Lower bounds from smaller clusters, for charges (−1, −2, +2, +2, −1) of masses (3, 1.5, 1, 1, 1)

Five point charges move in continuous three-dimensional space, with H = Σ pᵢ²/2mᵢ + Σᵢ<ⱼ qᵢqⱼ/rᵢⱼ and ħ = 1. Particles 1 to 5 have charges −1, −2, +2, +2, −1 and masses 3, 1.5, 1, 1, 1. E is the bottom of the spectrum, at zero total momentum, with identical particles symmetric in space. Labels such as 13 name groups of particles. Bound E by splitting H.

Bounds are rounded outwards (lower ones down, upper ones up), with each ν in the sums over pairs rounded down. Gaps, and percentages of them, come from the printed numbers.

If H is split into pieces, E is at least the sum of their ground energies. An attraction −g/r with kinetic energy νk²/2, where the momentum k is conjugate to the separation, has the ground energy −g²/(2ν). An isolated pair has ν = 1/mᵢ + 1/mⱼ:
attracting pairs | g | ν | energy alone
13, 14 | 2 | 4/3 | −1.5
23, 24 | 4 | 5/3 | −4.8
35, 45 | 2 | 2 | −1

Drop the repulsions (12, 15, 25, 34) and divide each particle's kinetic energy equally among its attractions. Rounded down, the pairs get ν₁₃ = ν₁₄ = 0.5; ν₂₃ = ν₂₄ = 2/3; ν₃₅ = ν₄₅ = 5/6, so E ≥ −½[2 × 4/0.5 + 2 × 16/(2/3) + 2 × 4/(5/6)] = −36.800. Better, particle 1 gives 0.5 to 13 and 0.5 to 14; 2 gives 0.5 to 23 and 0.5 to 24; 3 gives 0.33 to 13 and 0.67 to 23; 4 gives 0.33 to 14 and 0.67 to 24; 5 gives 0.5 to 35 and 0.5 to 45. Then ν₁₃ = ν₁₄ = 0.4966; ν₂₃ = ν₂₄ = 1.003; ν₃₅ = ν₄₅ = 0.5, and E ≥ −½[2 × 4/0.4966 + 2 × 16/1.003 + 2 × 4/0.5] ≥ −32.007.

At zero total momentum p₁ can be eliminated, and any combination Σcₙpₙ with cⱼ − cᵢ = 1 (and c₁ = 0) is conjugate to the separation of i and j. A semidefinite program picks
k₁₃ = 0.547p₂ + p₃ + 0.41p₄ + 0.49p₅, ν₁₃ = 0.717
k₁₄ = 0.547p₂ + 0.41p₃ + p₄ + 0.49p₅, ν₁₄ = 0.717
k₂₃ = −0.464p₂ + 0.536p₃ − 0.163p₄ + 0.004p₅, ν₂₃ = 1.319
k₂₄ = −0.464p₂ − 0.163p₃ + 0.536p₄ + 0.004p₅, ν₂₄ = 1.319
k₃₅ = −0.034p₂ − 0.284p₃ + 0.045p₄ + 0.716p₅, ν₃₅ = 0.962
k₄₅ = −0.034p₂ + 0.045p₃ − 0.284p₄ + 0.716p₅, ν₄₅ = 0.962
To three decimals, Σνk² is 0.999p₂² + 1.331p₃² + 1.331p₄² + 1.331p₅² + 0.665p₂·p₃ + 0.665p₂·p₄ + 0.665p₂·p₅ + 0.666p₃·p₄ + 0.665p₃·p₅ + 0.665p₄·p₅, and twice the kinetic energy is p₂² + 1.333p₃² + 1.333p₄² + 1.333p₅² + 0.667p₂·p₃ + 0.667p₂·p₄ + 0.667p₂·p₅ + 0.667p₃·p₄ + 0.667p₃·p₅ + 0.667p₄·p₅. Unrounded, the latter minus the former is positive semidefinite. So E ≥ −½[2 × 4/0.717 + 2 × 16/1.319 + 2 × 4/0.962] ≥ −21.868.

A triple can also keep part of a repulsion. Each takes a positive part of the kinetic form, which fixes its three ν (rounded here, with their shares of the isolated values; the rest of each is spent in triples that lack that pair). Its energy is at least inf (hφ)/φ for its Hamiltonian h and any φ > 0 (Barta). Here log φ is a polynomial of 255 terms in compactified distances, and Bernstein expansions verify the infimum. With optimized shares:
134: potential −0.7/r₁₃ − 0.7/r₁₄ + 0.84/r₃₄, with ν₁₃ = 0.3573 (27%), ν₁₄ = 0.3573 (27%), ν₃₄ = 0.0076 (0.38%). Its pair 13 alone would have −0.6857, and the triple is above −0.6896.
234: potential −2.52/r₂₃ − 2.52/r₂₄ + 2.84/r₃₄, with ν₂₃ = 0.9270 (56%), ν₂₄ = 0.9270 (56%), ν₃₄ = 0.2685 (13%). Its pair 23 alone would have −3.425, and the triple is above −3.4631.
123 (and likewise 124): potential −0.94/r₁₃ − 0.8/r₂₃ + 1/r₁₂, with ν₁₃ = 0.4727 (35%), ν₂₃ = 0.3631 (22%), ν₁₂ = 0.0215 (2.2%). Its pair 13 alone would have −0.9346, and the triple is above −0.9401.
135 (and likewise 145): potential −0.36/r₁₃ − 0.5/r₃₅ + 0.5/r₁₅, with ν₁₃ = 0.1878 (14%), ν₃₅ = 0.3484 (17%), ν₁₅ = 0.0440 (3.3%). Its pair 35 alone would have −0.3588, and the triple is above −0.3616.
235 (and likewise 245): potential −0.68/r₂₃ − 1.08/r₃₅ + 1/r₂₅, with ν₂₃ = 0.3063 (18%), ν₃₅ = 0.7146 (36%), ν₂₅ = 0.1241 (7.4%). Its pair 35 alone would have −0.8161, and the triple is above −0.8236.
345: potential −0.42/r₃₅ − 0.42/r₄₅ + 0.32/r₃₄, with ν₃₅ = 0.4299 (21%), ν₄₅ = 0.4299 (21%), ν₃₄ = 0.0048 (0.24%). Its pair 35 alone would have −0.2052, and the triple is above −0.2967.
So E ≥ −0.6896 − 3.4631 − 2 × 0.9401 − 2 × 0.3616 − 2 × 0.8236 − 0.2967 ≥ −8.700.

From above, 300 correlated Gaussians give E ≤ −7.094, in ball arithmetic. Relative to that energy:
pieces | E ≥ | gap | seconds
pairs, equal shares | −36.800 | 419% | –
pairs, tuned shares | −32.007 | 351% | –
pairs, mixed momenta | −21.868 | 208% | 0.03
triples | −8.700 | 23% | 110
Thus −8.700 ≤ E ≤ −7.094, from the row for triples. Triples close 89% of the gap that pairs leave.

The rest is uncertified. The triples' own trial energies add up to −8.624, so up to about 4.7% of their gap comes from bounding them, and the rest from the splitting. With the repulsions dropped, the best triples would give about −21.2. In the Gaussian state the repulsion is 1.97 (12), 0.643 (15), 1.31 (25) and 3.71 (34), or 52% of the pairs' gap of 14.774. Each triple's mean in that state exceeds its bound. The last column is the loss, relative to |E|, of the best splitting without that triple and its copies.
triple | mean | excess, over all copies | loss without it
134 | −0.4771 | 0.2125 | 4.9%
234 | −3.1988 | 0.2643 | 41%
123 (×2) | −0.7396 | 0.4010 | 31%
135 (×2) | −0.2286 | 0.2660 | 8.1%
235 (×2) | −0.6598 | 0.3276 | 21%
345 | −0.1627 | 0.1340 | 1.5%

The relaxations' optimal ⟨1/r⟩, beside the Gaussian state's:
pairs | coupling | pairs' optimum | triples' optimum | Gaussians
12 | +2 | dropped | 0.74 | 0.987
13, 14 | −2 | 2.79 | 1.3 | 1.22
15 | +1 | dropped | 0.45 | 0.643
23, 24 | −4 | 3.03 | 1.7 | 1.75
25 | +2 | dropped | 0.52 | 0.653
34 | +4 | dropped | 0.59 | 0.927
35, 45 | −2 | 2.08 | 0.93 | 0.733